Spectral gap of a quantum graph with seven vertices and 14 wires

The wires are DE, DF, DG, FG of length 1; AD, AG, BC, CD, CE, EG of length 2; AB, AC, BD, CF of length 4. The Hamiltonian is −d²/dx², with ψ continuous and outgoing slopes that add up to zero at each vertex, so λ₁ = 0. Bound the gap λ₂. Then enclose the next levels.

Bounds are rounded outwards (lower ones down, upper ones up). Percentages and ratios come from the printed bounds.

No single cut disconnects the graph, so rearrangement compares it with a ring of the same length 32: λ₂ ≥ π²/256 ≥ 0.0385.

From above, take ψ linear on each wire, with A = 1, B = 10, C = 0, D = −3, E = −4, F = −5, G = −4.

wire | ℓ | ∫ψ′² | ∫ψ | ∫ψ²
AB | 4 | 81/4 | 22 | 148
AC | 4 | 1/4 | 2 | 4/3
AD | 2 | 8 | −2 | 14/3
AG | 2 | 25/2 | −3 | 26/3
BC | 2 | 50 | 10 | 200/3
BD | 4 | 169/4 | 14 | 316/3
CD | 2 | 9/2 | −3 | 6
CE | 2 | 8 | −4 | 32/3
CF | 4 | 25/4 | −10 | 100/3
DE | 1 | 1 | −7/2 | 37/3
DF | 1 | 4 | −4 | 49/3
DG | 1 | 1 | −7/2 | 37/3
EG | 2 | 0 | −8 | 32
FG | 1 | 1 | −9/2 | 61/3
all | 32 | 159 | 5/2 | 478

With its mean removed, λ₂ ≤ 159/(478 − (5/2)²/32) = 20352/61159 ≤ 0.3328.

On all such functions, ∫ψ′² − 0.33∫ψ² has the diagonal (0.18, −0.1, 0.46, 3.04, 1.45, 1.59, 2.34) and the off-diagonals −1.055 for ℓ = 1, −0.61 for ℓ = 2 and −0.47 for ℓ = 4. Of its pivots 0.180, −1.33, 1.78, 3.94, 1.07, 1.15, 0.045, one is negative, so these functions' gap exceeds 0.33. The rest of a general ψ vanishes at the vertices, adds its energy without a cross term, and costs at least π²/16. By Cauchy–Schwarz, 1/λ₂ ≤ 1/0.33 + 16/π², so λ₂ ≥ 0.2149. Dividing the wires into equal elements, the same two arguments give:

length | nodes | lower | upper | width/upper | time
1 | 25 | 0.2568 | 0.2638 | 2.7% | 1 ms
1/2 | 57 | 0.2578 | 0.2596 | 0.69% | 3 ms
1/4 | 121 | 0.25805 | 0.25848 | 0.17% | 9 ms
1/8 | 249 | 0.25811 | 0.25822 | 0.043% | 40 ms

On a wire of length ℓ, a solution of energy k² is fixed by its end values, which allows an exact count. The number of levels below k² is Σ⌊kℓ/π⌋ plus the number of negative Gaussian pivots of the vertex matrix with diagonal Σ cot kℓ and off-diagonals −1/sin kℓ.

Here every kℓ is below π, so only the pivots count.

k | pivots, A to G | count
0.50806 | 0.245, −5.47, 2.96, 7.89, 2.20, 2.00, 0.00050 | 1
0.50807 | 0.244, −5.48, 2.96, 7.89, 2.20, 2.00, −0.00051 | 2

The count alone gives 0.258124 ≤ λ₂ ≤ 0.258136, and its lower bound is 6.7 times the first one.

The same count encloses the next levels, here beside Friedlander's lower bound (nπ/64)² and the levels ((n − 1)π/32)² of an interval, which are no bound in general.

n | Friedlander | interval | lower | upper
3 | 0.0216 | 0.0386 | 0.3508 | 0.3509
4 | 0.0385 | 0.0867 | 0.4217 | 0.4218
5 | 0.0602 | 0.154 | 0.5516 | 0.5517
6 | 0.0867 | 0.241 | 0.7002 | 0.7003
7 | 0.118 | 0.347 | 1.130 | 1.132
8 | 0.154 | 0.472 | 1.253 | 1.254
9 | 0.195 | 0.617 | 1.355 | 1.356
10 | 0.240 | 0.781 | 1.690 | 1.692
11 | 0.291 | 0.964 | 2.044 | 2.045
12 | 0.346 | 1.17 | 2.467 | 2.468